Three-index inequalities that P, Q and G leave violated

Example 1: azomethane, in STO-3G

Azomethane (C₂H₆N₂, SMILES C/N=N/C, with its heavy atoms numbered from the left). Its nuclei are fixed at these points, in Å:
C1 −0.07 −1.783 0
N2 0.437 −0.444 0
N3 −0.437 0.444 0
C4 0.07 1.783 0
H5 0.331 −2.288 −0.88
H6 0.331 −2.288 0.88
H7 −1.164 −1.825 0
H8 −0.331 2.288 0.88
H9 −0.331 2.288 −0.88
H10 1.164 1.825 0
We keep 24 electrons in 22 localized RHF/STO-3G orbitals, and freeze 8 core electrons. Filled in Hartree–Fock: 1 = σ(C1–N2), 2 = σ(C1–H5), 3 = σ(C1–H6), 4 = σ(C1–H7), 5 = sp(N2), 6 = σ(N2–N3), 7 = π(N2–N3), 8 = sp(N3), 9 = σ(N3–C4), 10 = σ(C4–H8), 11 = σ(C4–H9), 12 = σ(C4–H10). Empty: 13 = σ*(C1–N2), 14 = σ*(C1–H5), 15 = σ*(C1–H6), 16 = σ*(C1–H7), 17 = σ*(N2–N3), 18 = π*(N2–N3), 19 = σ*(N3–C4), 20 = σ*(C4–H8), 21 = σ*(C4–H9), 22 = σ*(C4–H10).

H is the Hamiltonian in these orbitals, defined by its integrals rounded to doubles, and E₀ is its lowest singlet energy, in this finite basis and not the continuum. Energies are in millihartree, measured from the Hartree–Fock energy, rounded to −185.71992 hartree. Hartree–Fock means the solution that our iterations reach, which need not be the lowest. Bounds are proved, rounding errors included, and other numbers are only computed. The bounds are rounded outwards, and the windows between them come from the printed numbers. A solve can stop short of its optimum, usually by under 0.1 millihartree, so two solves of the same program can differ slightly.

A lower bound L comes from a semidefinite program that writes H − L as a sum of squares, plus terms that vanish at this electron number and spin. The P, Q and G conditions supply the squares O†O in which O is a sum of terms a_p a_q (P), of terms a†_p a†_q (Q), or of terms a†_p a_q and a constant (G). The T2′ condition supplies (C + u)†(C + u) + (C + v)(C + v)†, whose three-body parts cancel. Here C is a sum of cubic terms a†_p a_q a_r, and u and v are sums of single annihilators. The T1 condition supplies C†C + CC† with C a sum of terms a_p a_q a_r. For a singlet, T1 and T2′ each split by the spin of C, into a doublet and a quartet part. The quartet part of T2′ has no u or v, so it is plain T2. The dual program minimizes the energy over one- and two-electron density matrices that give the vanishing terms a zero mean and no allowed square a negative one. No real state need have these relaxed density matrices. A square's mean is a quadratic form in its coefficients, so each condition says that this form's matrix has no negative eigenvalue. To write it, we normal-order the terms with respect to Hartree–Fock, and count distinct products of spin-orbital operators as orthonormal.

An upper bound comes from a trial state, for which we try two or more choices of orbitals and starting point, suggested by a rough solve with the whole T2′ doublet, and keep the most promising. Apart from the bound, we compute the state's second-order perturbation correction, from a random sample of its terms if there are too many to sum.

A selected-CI trial state of about 1 million determinants in localized orbitals gives E₀ ≤ −280.6, and second-order perturbation theory would lower its energy by 0.62. P, Q and G give E₀ ≥ −376.1, so the window between the bounds is 95.5 wide.

We show by hand that no state has the relaxed density matrices of P, Q and G. Any C that is cubic in creators and annihilators has {C†, C} = C†C + CC† ≥ 0, and this anticommutator is at most a two-electron operator. To find short C that violate it, we take the terms that weigh most in the lowest eigenvectors of the T1 and T2 matrices, up to 900 for each spin and symmetry, and run a beam search over sums of up to four of them. Here are a few, picked for both violation and variety, with their coefficients rounded to integers. Spin orbitals are written as an orbital's number and a spin, n is a†a, and means are in thousandths. Everything is real, so ⟨{B†, A}⟩ = ⟨{A†, B}⟩.

Inequality 1 is of type T2, on 12 = σ(C4–H10), 18 = π*(N2–N3) and 22 = σ*(C4–H10).
Let C = a†18↓ a22↑ a12↑.
{C†, C} = n18↓ + n12↑ n22↑ − n12↑ n18↓ − n18↓ n22↑
operator | trial state | relaxed
n18↓ | 57.9 | 88.1
n12↑ n22↑ | 1.5 | 1.0
n12↑ n18↓ | 57.2 | 82.3
n18↓ n22↑ | 0.8 | 8.4
At the relaxed density matrices:
⟨{C†, C}⟩ = 88.1 + 1.0 − 82.3 − 8.4 = −1.6
That is negative, where the trial state gives 1.4. Imposing T2′ on this triple of orbitals, with every choice of spins and any u and v, raises the lower bound by 0.01.

Inequality 2 is of type T1, on 3 = σ(C1–H6), 15 = σ*(C1–H6) and 18 = π*(N2–N3).
Let C = a18↑ a15↑ a3↑.
{C†, C} = 1 − n3↑ − n15↑ − n18↑ + n3↑ n15↑ + n3↑ n18↑ + n15↑ n18↑
operator | trial state | relaxed
n3↑ | 988.59 | 984.06
n15↑ | 11.25 | 16.33
n18↑ | 57.93 | 88.11
n3↑ n15↑ | 1.46 | 1.34
n3↑ n18↑ | 56.82 | 79.86
n15↑ n18↑ | 0.69 | 6.61
At the relaxed density matrices:
⟨{C†, C}⟩ = 1000 − 984.06 − 16.33 − 88.11 + 1.34 + 79.86 + 6.61 = −0.69
That is negative, where the trial state gives 1.20. Imposing T1 on this triple of orbitals, with every choice of spins, raises the lower bound by less than 0.01.

Inequality 3 is of type T1, on 8 = sp(N3), 9 = σ(N3–C4) and 19 = σ*(N3–C4).
Let A = a19↑ a9↑ a8↓ and B = a19↑ a8↑ a8↓.
{A†, A} = 1 − n9↑ − n19↑ − n8↓ + n9↑ n19↑ + n8↓ n9↑ + n8↓ n19↑
{B†, B} = 1 − n8↑ − n19↑ − n8↓ + n8↑ n19↑ + n8↑ n8↓ + n8↓ n19↑
{A†, B} = −a†9↑ a8↑ + n19↑ a†9↑ a8↑ + n8↓ a†9↑ a8↑
operator | trial state | relaxed
n9↑ | 988.13 | 982.05
n19↑ | 13.66 | 19.81
n8↓ | 994.50 | 981.71
n9↑ n19↑ | 4.01 | 3.28
n8↓ n9↑ | 983.16 | 967.21
n8↓ n19↑ | 12.38 | 13.40
a†9↑ a8↑ | 1.93 | 4.90
n19↑ a†9↑ a8↑ | 2.29 | 2.91
n8↓ a†9↑ a8↑ | 1.92 | 5.84
n8↑ | 994.50 | 981.71
n8↑ n19↑ | 12.17 | 13.02
n8↑ n8↓ | 991.87 | 973.26
At the relaxed density matrices:
⟨{A†, A}⟩ = 1000 − 982.05 − 19.81 − 981.71 + 3.28 + 967.21 + 13.40 = 0.32
⟨{B†, B}⟩ = 1000 − 981.71 − 19.81 − 981.71 + 13.02 + 973.26 + 13.40 = 16.45
⟨{A†, B}⟩ = −4.90 + 2.91 + 5.84 = 3.85
Take C = 4A − B. Then ⟨{C†, C}⟩ = 16·0.32 + 16.45 − 8·3.85 = −9.23.
That is negative, where the trial state gives 47.68. Imposing T1 on these triples of orbitals, with every choice of spins, raises the lower bound by 0.01.

Inequality 4 is of type T2, on 2 = σ(C1–H5), 4 = σ(C1–H7), 16 = σ*(C1–H7) and 18 = π*(N2–N3).
Let A = a†18↓ a16↑ a4↑ and B = a†18↓ a16↑ a2↑.
{A†, A} = n18↓ + n4↑ n16↑ − n4↑ n18↓ − n16↑ n18↓
{B†, B} = n18↓ + n2↑ n16↑ − n2↑ n18↓ − n16↑ n18↓
{A†, B} = n16↑ a†4↑ a2↑ − n18↓ a†4↑ a2↑
operator | trial state | relaxed
n18↓ | 57.93 | 88.11
n4↑ n16↑ | 1.50 | 1.01
n4↑ n18↓ | 57.20 | 82.27
n16↑ n18↓ | 0.78 | 8.36
n16↑ a†4↑ a2↑ | 0.66 | 0.75
n18↓ a†4↑ a2↑ | 0.07 | −0.13
n2↑ n16↑ | 10.80 | 9.59
n2↑ n18↓ | 57.10 | 81.74
At the relaxed density matrices:
⟨{A†, A}⟩ = 88.11 + 1.01 − 82.27 − 8.36 = −1.51
⟨{B†, B}⟩ = 88.11 + 9.59 − 81.74 − 8.36 = 7.60
⟨{A†, B}⟩ = 0.75 + 0.13 = 0.88
Take C = 6A − B. Then ⟨{C†, C}⟩ = −36·1.51 + 7.60 − 12·0.88 = −57.32.
That is negative, where the trial state gives 55.97. Imposing T2′ on these triples of orbitals, with every choice of spins and any u and v, raises the lower bound by 0.01.

Inequality 5 is of type T1, on 2 = σ(C1–H5), 3 = σ(C1–H6), 4 = σ(C1–H7), 14 = σ*(C1–H5), 16 = σ*(C1–H7) and 18 = π*(N2–N3).
Let A = a18↑ a14↑ a2↑, B = a16↑ a14↑ a4↑ and D = a18↑ a14↑ a3↑.
{A†, A} = 1 − n2↑ − n14↑ − n18↑ + n2↑ n14↑ + n2↑ n18↑ + n14↑ n18↑
{B†, B} = 1 − n4↑ − n14↑ − n16↑ + n4↑ n14↑ + n4↑ n16↑ + n14↑ n16↑
{D†, D} = 1 − n3↑ − n14↑ − n18↑ + n3↑ n14↑ + n3↑ n18↑ + n14↑ n18↑
{A†, B} = a†2↑ a†18↑ a16↑ a4↑
{A†, D} = −a†2↑ a3↑ + n14↑ a†2↑ a3↑ + n18↑ a†2↑ a3↑
{B†, D} = a†4↑ a†16↑ a18↑ a3↑
operator | trial state | relaxed
n2↑ | 988.6 | 984.1
n14↑ | 11.3 | 16.3
n18↑ | 57.9 | 88.1
n2↑ n14↑ | 1.5 | 1.3
n2↑ n18↑ | 56.8 | 79.9
n14↑ n18↑ | 0.7 | 6.6
a†2↑ a†18↑ a16↑ a4↑ | 0.0 | −0.6
a†2↑ a3↑ | 1.4 | 1.3
n14↑ a†2↑ a3↑ | 0.7 | 0.8
n18↑ a†2↑ a3↑ | 0.4 | 3.2
n4↑ | 988.9 | 984.5
n16↑ | 11.3 | 15.9
n4↑ n14↑ | 10.7 | 9.8
n4↑ n16↑ | 1.5 | 1.0
n14↑ n16↑ | 0.2 | 6.5
a†4↑ a†16↑ a18↑ a3↑ | 0.0 | 0.6
n3↑ | 988.6 | 984.1
n3↑ n14↑ | 10.7 | 10.1
n3↑ n18↑ | 56.8 | 79.9
At the relaxed density matrices:
⟨{A†, A}⟩ = 1000 − 984.1 − 16.3 − 88.1 + 1.3 + 79.9 + 6.6 = −0.7
⟨{B†, B}⟩ = 1000 − 984.5 − 16.3 − 15.9 + 9.8 + 1.0 + 6.5 = 0.6
⟨{D†, D}⟩ = 1000 − 984.1 − 16.3 − 88.1 + 10.1 + 79.9 + 6.6 = 8.1
⟨{A†, B}⟩ = −0.6
⟨{A†, D}⟩ = −1.3 + 0.8 + 3.2 = 2.7
⟨{B†, D}⟩ = 0.6
Take C = 3A + B − D. Then ⟨{C†, C}⟩ = −9·0.7 + 0.6 + 8.1 − 6·0.6 − 6·2.7 − 2·0.6 = −18.6.
That is negative, where the trial state gives 23.9. Imposing T1 on these triples of orbitals, with every choice of spins, raises the lower bound by 0.02.

Inequality 6 is of type T2, on 9 = σ(N3–C4), 10 = σ(C4–H8), 11 = σ(C4–H9), 12 = σ(C4–H10), 21 = σ*(C4–H9) and 22 = σ*(C4–H10).
Let A = a†12↓ a11↓ a12↑, B = a†22↓ a21↓ a12↑ and D = a†12↓ a10↓ a9↑.
{A†, A} = n12↓ + n11↓ n12↑ − n12↑ n12↓ − n11↓ n12↓
{B†, B} = n22↓ + n12↑ n21↓ − n12↑ n22↓ − n21↓ n22↓
{D†, D} = n12↓ + n9↑ n10↓ − n9↑ n12↓ − n10↓ n12↓
{A†, B} = a†11↓ a†22↓ a21↓ a12↓
{A†, D} = a†12↑ a†11↓ a10↓ a9↑
{B†, D} = 0
operator | trial state | relaxed
n12↓ | 988.92 | 984.47
n11↓ n12↑ | 978.32 | 974.96
n12↑ n12↓ | 986.41 | 983.31
n11↓ n12↓ | 977.69 | 974.91
a†11↓ a†22↓ a21↓ a12↓ | −4.11 | −4.61
a†12↑ a†11↓ a10↓ a9↑ | −0.31 | −2.10
n22↓ | 11.34 | 15.94
n12↑ n21↓ | 10.60 | 9.53
n12↑ n22↓ | 2.34 | 1.75
n21↓ n22↓ | 0.17 | 6.52
n9↑ n10↓ | 977.49 | 972.53
n9↑ n12↓ | 977.75 | 973.18
n10↓ n12↓ | 977.69 | 974.91
At the relaxed density matrices:
⟨{A†, A}⟩ = 984.47 + 974.96 − 983.31 − 974.91 = 1.21
⟨{B†, B}⟩ = 15.94 + 9.53 − 1.75 − 6.52 = 17.20
⟨{D†, D}⟩ = 984.47 + 972.53 − 973.18 − 974.91 = 8.91
⟨{A†, B}⟩ = −4.61
⟨{A†, D}⟩ = −2.10
Take C = 4A + B + D. Then ⟨{C†, C}⟩ = 16·1.21 + 17.20 + 8.91 − 8·4.61 − 8·2.10 = −8.21.
That is negative, where the trial state gives 45.28. Imposing T2′ on these triples of orbitals, with every choice of spins and any u and v, raises the lower bound by 0.11.

Inequality 7 is of type T1, on 2 = σ(C1–H5), 4 = σ(C1–H7), 13 = σ*(C1–N2), 15 = σ*(C1–H6) and 16 = σ*(C1–H7).
Let A = a16↑ a4↑ a2↓, B = a16↑ a2↑ a4↓, D = a16↑ a13↑ a15↓ and F = a16↑ a15↑ a13↓.
{A†, A} = 1 − n4↑ − n16↑ − n2↓ + n4↑ n16↑ + n2↓ n4↑ + n2↓ n16↑
{B†, B} = 1 − n2↑ − n16↑ − n4↓ + n2↑ n16↑ + n2↑ n4↓ + n4↓ n16↑
{D†, D} = 1 − n13↑ − n16↑ − n15↓ + n13↑ n16↑ + n13↑ n15↓ + n15↓ n16↑
{F†, F} = 1 − n15↑ − n16↑ − n13↓ + n15↑ n16↑ + n13↓ n15↑ + n13↓ n16↑
{A†, B} = a†4↑ a†2↓ a4↓ a2↑
{A†, D} = a†4↑ a†2↓ a15↓ a13↑
{A†, F} = a†4↑ a†2↓ a13↓ a15↑
{B†, D} = a†2↑ a†4↓ a15↓ a13↑
{B†, F} = a†2↑ a†4↓ a13↓ a15↑
{D†, F} = a†13↑ a†15↓ a13↓ a15↑
operator | trial state | relaxed
n4↑ | 988.92 | 984.47
n16↑ | 11.34 | 15.94
n2↓ | 988.59 | 984.06
n4↑ n16↑ | 1.50 | 1.01
n2↓ n4↑ | 978.32 | 974.96
n2↓ n16↑ | 10.69 | 9.23
a†4↑ a†2↓ a4↓ a2↑ | 0.63 | 0.04
a†4↑ a†2↓ a15↓ a13↑ | 5.31 | 30.18
a†4↑ a†2↓ a13↓ a15↑ | 5.20 | 29.76
n2↑ | 988.59 | 984.06
n4↓ | 988.92 | 984.47
n2↑ n16↑ | 10.80 | 9.59
n2↑ n4↓ | 978.32 | 974.96
n4↓ n16↑ | 2.34 | 1.75
a†2↑ a†4↓ a15↓ a13↑ | 5.20 | 29.76
a†2↑ a†4↓ a13↓ a15↑ | 5.31 | 30.18
n13↑ | 13.66 | 19.81
n15↓ | 11.25 | 16.33
n13↑ n16↑ | 0.29 | 7.63
n13↑ n15↓ | 0.79 | 7.62
n15↓ n16↑ | 0.70 | 6.77
a†13↑ a†15↓ a13↓ a15↑ | 0.55 | 0.22
n15↑ | 11.25 | 16.33
n13↓ | 13.66 | 19.81
n15↑ n16↑ | 0.17 | 6.52
n13↓ n15↑ | 0.79 | 7.62
n13↓ n16↑ | 0.83 | 8.01
At the relaxed density matrices:
⟨{A†, A}⟩ = 1000 − 984.47 − 15.94 − 984.06 + 1.01 + 974.96 + 9.23 = 0.73
⟨{B†, B}⟩ = 1000 − 984.06 − 15.94 − 984.47 + 9.59 + 974.96 + 1.75 = 1.83
⟨{D†, D}⟩ = 1000 − 19.81 − 15.94 − 16.33 + 7.63 + 7.62 + 6.77 = 969.94
⟨{F†, F}⟩ = 1000 − 16.33 − 15.94 − 19.81 + 6.52 + 7.62 + 8.01 = 970.07
⟨{A†, B}⟩ = 0.04
⟨{A†, D}⟩ = 30.18
⟨{A†, F}⟩ = 29.76
⟨{B†, D}⟩ = 29.76
⟨{B†, F}⟩ = 30.18
⟨{D†, F}⟩ = 0.22
Take C = 15A + 11B − D − F. Then ⟨{C†, C}⟩ = 225·0.73 + 121·1.83 + 969.94 + 970.07 + 330·0.04 − 30·30.18 − 30·29.76 − 22·29.76 − 22·30.18 + 2·0.22 = −777.55.
That is negative, where the trial state gives 2282.86. Imposing T1 on these triples of orbitals, with every choice of spins, raises the lower bound by 0.12.

Now we try longer operators. For each condition below we find the lowest eigenvector of its whole matrix at the relaxed density matrices of P, Q and G. We rank its cubic terms by their squared coefficient times their diagonal element's height above that eigenvalue. We take the highest, with every choice of spins on the same orbitals, and impose the condition on those alone, with any u and v for T2′. The eigenvalues are those of that smaller matrix, in thousandths. A negative eigenvalue is a violation, and any above −0.05 is shown as 0.

T1 doublet:
cubic terms | lowest eigenvalue | fifth | E₀ ≥ | gain
12 | 0 | 0 | −376.1 | 0.0
40 | −3.7 | 0 | −376.1 | 0.0
141 | −8.7 | −1.9 | −375.4 | 0.7
431 | −11.7 | −6.0 | −369.9 | 6.2
1389 | −13.2 | −9.2 | −351.7 | 24.4
3542 (all) | −13.6 | −12.0 | −329.4 | 46.7

T1 quartet:
cubic terms | lowest eigenvalue | fifth | E₀ ≥ | gain
10 | −3.5 | 0 | −375.8 | 0.3
30 | −5.3 | 0 | −375.3 | 0.8
100 | −6.5 | −1.0 | −375.0 | 1.1
300 | −7.3 | −2.9 | −374.2 | 1.9
1540 (all) | −7.6 | −5.5 | −361.3 | 14.8

T2′ doublet:
cubic terms | lowest eigenvalue | fifth | E₀ ≥ | gain
17 | 0 | 0 | −376.1 | 0.0
54 | −10.3 | −0.6 | −373.8 | 2.3
166 | −22.3 | −3.8 | −364.7 | 11.4
464 | −30.1 | −8.9 | −349.4 | 26.7
1519 | −36.9 | −18.9 | −323.7 | 52.4
4351 | −40.4 | −25.9 | −304.7 | 71.4
10648 (all) | −41.3 | −35.0 | −283.8 | 92.3

Example 2: formamidine, in STO-3G

The definitions and methods carry over from above, with every symbol now referring to this example.

Formamidine (CH₄N₂, SMILES NC=N, with its heavy atoms numbered from the left). Its nuclei are fixed at these points, in Å:
N1 0.029 0.176 −1.102
C −0.003 −0.422 0.121
N3 −0.004 0.121 1.255
H4 −0.059 1.177 −1.164
H5 −0.099 −0.353 −1.946
H6 0.002 −1.507 0.084
H7 −0.003 1.14 1.234
We keep 18 electrons in 16 localized RHF/STO-3G orbitals, and freeze 6 core electrons. Filled in Hartree–Fock: 1 = p(N1), 2 = σ(N1–C), 3 = σ(N1–H4), 4 = σ(N1–H5), 5 = σ(C–N3), 6 = π(C–N3), 7 = σ(C–H6), 8 = sp(N3), 9 = σ(N3–H7). Empty: 10 = σ*(N1–C), 11 = σ*(N1–H4), 12 = σ*(N1–H5), 13 = σ*(C–N3), 14 = π*(C–N3), 15 = σ*(C–H6), 16 = σ*(N3–H7).

Energies are in millihartree, measured from the Hartree–Fock energy, rounded to −147.14469 hartree.

A selected-CI trial state of about 1 million determinants in localized orbitals gives E₀ ≤ −200.3, and second-order perturbation theory would lower its energy by 0.05. P, Q and G give E₀ ≥ −264.5, so the window between the bounds is 64.2 wide.

Inequality 1 is of type T2, on 9 = σ(N3–H7), 14 = π*(C–N3) and 16 = σ*(N3–H7).
Let C = a†14↓ a16↑ a9↑.
{C†, C} = n14↓ + n9↑ n16↑ − n9↑ n14↓ − n14↓ n16↑
operator | trial state | relaxed
n14↓ | 50.7 | 70.8
n9↑ n16↑ | 2.3 | 2.6
n9↑ n14↓ | 49.0 | 65.0
n14↓ n16↑ | 2.0 | 10.9
At the relaxed density matrices:
⟨{C†, C}⟩ = 70.8 + 2.6 − 65.0 − 10.9 = −2.5
That is negative, where the trial state gives 2.0. Imposing T2′ on this triple of orbitals, with every choice of spins and any u and v, raises the lower bound by 0.08.

Inequality 2 is of type T1, on 7 = σ(C–H6), 14 = π*(C–N3) and 15 = σ*(C–H6).
Let C = a15↑ a14↑ a7↓.
{C†, C} = 1 − n14↑ − n15↑ − n7↓ + n14↑ n15↑ + n7↓ n14↑ + n7↓ n15↑
operator | trial state | relaxed
n14↑ | 50.7 | 70.8
n15↑ | 11.1 | 15.5
n7↓ | 989.0 | 985.1
n14↑ n15↑ | 0.8 | 5.4
n7↓ n14↑ | 49.3 | 62.6
n7↓ n15↑ | 2.6 | 1.6
At the relaxed density matrices:
⟨{C†, C}⟩ = 1000 − 70.8 − 15.5 − 985.1 + 5.4 + 62.6 + 1.6 = −1.8
That is negative, where the trial state gives 1.9. Imposing T1 on this triple of orbitals, with every choice of spins, raises the lower bound by 0.07.

Inequality 3 is of type T1, on 1 = p(N1), 7 = σ(C–H6), 10 = σ*(N1–C), 14 = π*(C–N3) and 15 = σ*(C–H6).
Let A = a15↑ a14↑ a7↑ and B = a15↑ a10↑ a1↑.
{A†, A} = 1 − n7↑ − n14↑ − n15↑ + n7↑ n14↑ + n7↑ n15↑ + n14↑ n15↑
{B†, B} = 1 − n1↑ − n10↑ − n15↑ + n1↑ n10↑ + n1↑ n15↑ + n10↑ n15↑
{A†, B} = a†7↑ a†14↑ a10↑ a1↑
operator | trial state | relaxed
n7↑ | 989.01 | 985.08
n14↑ | 50.70 | 70.78
n15↑ | 11.13 | 15.47
n7↑ n14↑ | 49.26 | 62.98
n7↑ n15↑ | 2.05 | 1.24
n14↑ n15↑ | 0.78 | 5.39
a†7↑ a†14↑ a10↑ a1↑ | −0.87 | −3.17
n1↑ | 989.78 | 977.86
n10↑ | 12.36 | 17.13
n1↑ n10↑ | 10.44 | 10.58
n1↑ n15↑ | 10.96 | 12.39
n10↑ n15↑ | 0.22 | 6.18
At the relaxed density matrices:
⟨{A†, A}⟩ = 1000 − 985.08 − 70.78 − 15.47 + 62.98 + 1.24 + 5.39 = −1.72
⟨{B†, B}⟩ = 1000 − 977.86 − 17.13 − 15.47 + 10.58 + 12.39 + 6.18 = 18.69
⟨{A†, B}⟩ = −3.17
Take C = 4A + B. Then ⟨{C†, C}⟩ = −16·1.72 + 18.69 − 8·3.17 = −34.19.
That is negative, where the trial state gives 21.39. Imposing T1 on these triples of orbitals, with every choice of spins, raises the lower bound by 0.11.

Inequality 4 is of type T2, on 3 = σ(N1–H4), 10 = σ*(N1–C), 11 = σ*(N1–H4) and 12 = σ*(N1–H5).
Let A = a†10↑ a11↑ a3↑ and B = a†12↑ a11↑ a3↑.
{A†, A} = n10↑ − n3↑ n10↑ + n3↑ n11↑ − n10↑ n11↑
{B†, B} = n12↑ + n3↑ n11↑ − n3↑ n12↑ − n11↑ n12↑
{A†, B} = a†12↑ a10↑ − n3↑ a†12↑ a10↑ − n11↑ a†12↑ a10↑
operator | trial state | relaxed
n10↑ | 12.36 | 17.13
n3↑ n10↑ | 11.64 | 11.49
n3↑ n11↑ | 1.75 | 2.82
n10↑ n11↑ | 0.31 | 8.17
a†12↑ a10↑ | 1.32 | 0.78
n3↑ a†12↑ a10↑ | 1.42 | 2.20
n11↑ a†12↑ a10↑ | 0.05 | 0.08
n12↑ | 10.79 | 16.02
n3↑ n12↑ | 10.18 | 11.06
n11↑ n12↑ | 0.23 | 7.36
At the relaxed density matrices:
⟨{A†, A}⟩ = 17.13 − 11.49 + 2.82 − 8.17 = 0.29
⟨{B†, B}⟩ = 16.02 + 2.82 − 11.06 − 7.36 = 0.42
⟨{A†, B}⟩ = 0.78 − 2.20 − 0.08 = −1.50
Take C = A + B. Then ⟨{C†, C}⟩ = 0.29 + 0.42 − 2·1.50 = −2.29.
That is negative, where the trial state gives 3.99. Imposing T2′ on these triples of orbitals, with every choice of spins and any u and v, raises the lower bound by 0.09.

Inequality 5 is of type T1, on 1 = p(N1), 6 = π(C–N3), 10 = σ*(N1–C), 13 = σ*(C–N3), 14 = π*(C–N3) and 15 = σ*(C–H6).
Let A = a14↑ a13↑ a6↑, B = a14↑ a10↑ a1↑ and D = a15↑ a14↑ a6↑.
{A†, A} = 1 − n6↑ − n13↑ − n14↑ + n6↑ n13↑ + n6↑ n14↑ + n13↑ n14↑
{B†, B} = 1 − n1↑ − n10↑ − n14↑ + n1↑ n10↑ + n1↑ n14↑ + n10↑ n14↑
{D†, D} = 1 − n6↑ − n14↑ − n15↑ + n6↑ n14↑ + n6↑ n15↑ + n14↑ n15↑
{A†, B} = a†6↑ a†13↑ a10↑ a1↑
{A†, D} = a†13↑ a15↑ − n6↑ a†13↑ a15↑ − n14↑ a†13↑ a15↑
{B†, D} = −a†1↑ a†10↑ a15↑ a6↑
operator | trial state | relaxed
n6↑ | 958.6 | 951.3
n13↑ | 10.8 | 14.3
n14↑ | 50.7 | 70.8
n6↑ n13↑ | 8.0 | 7.9
n6↑ n14↑ | 11.6 | 24.0
n13↑ n14↑ | 2.1 | 3.6
a†6↑ a†13↑ a10↑ a1↑ | 0.0 | 1.2
a†13↑ a15↑ | 0.0 | −0.1
n6↑ a†13↑ a15↑ | 0.0 | −2.1
n14↑ a†13↑ a15↑ | −0.2 | 0.9
n1↑ | 989.8 | 977.9
n10↑ | 12.4 | 17.1
n1↑ n10↑ | 10.4 | 10.6
n1↑ n14↑ | 42.5 | 50.1
n10↑ n14↑ | 2.0 | 4.7
a†1↑ a†10↑ a15↑ a6↑ | 0.1 | 0.7
n15↑ | 11.1 | 15.5
n6↑ n15↑ | 10.0 | 9.7
n14↑ n15↑ | 0.8 | 5.4
At the relaxed density matrices:
⟨{A†, A}⟩ = 1000 − 951.3 − 14.3 − 70.8 + 7.9 + 24.0 + 3.6 = −0.9
⟨{B†, B}⟩ = 1000 − 977.9 − 17.1 − 70.8 + 10.6 + 50.1 + 4.7 = −0.4
⟨{D†, D}⟩ = 1000 − 951.3 − 70.8 − 15.5 + 24.0 + 9.7 + 5.4 = 1.5
⟨{A†, B}⟩ = 1.2
⟨{A†, D}⟩ = −0.1 + 2.1 − 0.9 = 1.1
⟨{B†, D}⟩ = −0.7
Take C = 2A − 2B − D. Then ⟨{C†, C}⟩ = −4·0.9 − 4·0.4 + 1.5 − 8·1.2 − 4·1.1 − 4·0.7 = −20.5.
That is negative, where the trial state gives 15.2. Imposing T1 on these triples of orbitals, with every choice of spins, raises the lower bound by 0.13.

Inequality 6 is of type T2, on 2 = σ(N1–C), 4 = σ(N1–H5), 10 = σ*(N1–C), 11 = σ*(N1–H4) and 12 = σ*(N1–H5).
Let A = a†11↑ a12↑ a4↑, B = a†10↑ a12↑ a4↑ and D = a†11↑ a12↑ a2↑.
{A†, A} = n11↑ − n4↑ n11↑ + n4↑ n12↑ − n11↑ n12↑
{B†, B} = n10↑ − n4↑ n10↑ + n4↑ n12↑ − n10↑ n12↑
{D†, D} = n11↑ − n2↑ n11↑ + n2↑ n12↑ − n11↑ n12↑
{A†, B} = a†10↑ a11↑ − n4↑ a†10↑ a11↑ − n12↑ a†10↑ a11↑
{A†, D} = −n11↑ a†4↑ a2↑ + n12↑ a†4↑ a2↑
{B†, D} = −a†4↑ a†11↑ a10↑ a2↑
operator | trial state | relaxed
n11↑ | 10.78 | 15.72
n4↑ n11↑ | 10.15 | 10.64
n4↑ n12↑ | 1.99 | 3.29
n11↑ n12↑ | 0.23 | 7.36
a†10↑ a11↑ | 0.61 | 0.16
n4↑ a†10↑ a11↑ | 0.73 | 1.62
n12↑ a†10↑ a11↑ | 0.04 | −0.01
n11↑ a†4↑ a2↑ | −0.16 | −1.17
n12↑ a†4↑ a2↑ | 0.95 | 1.83
n10↑ | 12.36 | 17.13
n4↑ n10↑ | 11.65 | 11.38
n10↑ n12↑ | 0.30 | 8.26
a†4↑ a†11↑ a10↑ a2↑ | 0.13 | 0.38
n2↑ n11↑ | 10.11 | 9.68
n2↑ n12↑ | 10.14 | 9.89
At the relaxed density matrices:
⟨{A†, A}⟩ = 15.72 − 10.64 + 3.29 − 7.36 = 1.01
⟨{B†, B}⟩ = 17.13 − 11.38 + 3.29 − 8.26 = 0.78
⟨{D†, D}⟩ = 15.72 − 9.68 + 9.89 − 7.36 = 8.57
⟨{A†, B}⟩ = 0.16 − 1.62 + 0.01 = −1.45
⟨{A†, D}⟩ = 1.17 + 1.83 = 3.00
⟨{B†, D}⟩ = −0.38
Take C = 3A + 2B − D. Then ⟨{C†, C}⟩ = 9·1.01 + 4·0.78 + 8.57 − 12·1.45 − 6·3.00 + 4·0.38 = −13.10.
That is negative, where the trial state gives 33.63. Imposing T2′ on these triples of orbitals, with every choice of spins and any u and v, raises the lower bound by 0.09.

Now we try longer operators.

T1 quartet:
cubic terms | lowest eigenvalue | fifth | E₀ ≥ | gain
10 | −2.2 | 0 | −264.4 | 0.1
30 | −4.7 | 0 | −263.8 | 0.7
100 | −6.1 | −2.5 | −262.1 | 2.4
560 (all) | −6.3 | −4.9 | −255.4 | 9.1

T2 quartet:
cubic terms | lowest eigenvalue | fifth | E₀ ≥ | gain
10 | −2.8 | 0 | −264.4 | 0.1
30 | −5.2 | 0 | −264.0 | 0.5
100 | −8.5 | −2.2 | −261.9 | 2.6
300 | −10.3 | −5.0 | −257.5 | 7.0
1920 (all) | −11.0 | −9.0 | −233.0 | 31.5

T2′ doublet:
cubic terms | lowest eigenvalue | fifth | E₀ ≥ | gain
13 | −3.4 | 0 | −264.3 | 0.2
48 | −12.7 | −0.2 | −262.3 | 2.2
165 | −23.7 | −4.6 | −254.3 | 10.2
451 | −29.1 | −12.3 | −239.9 | 24.6
1382 | −32.6 | −17.8 | −217.5 | 47.0
4096 (all) | −33.4 | −26.3 | −202.3 | 62.2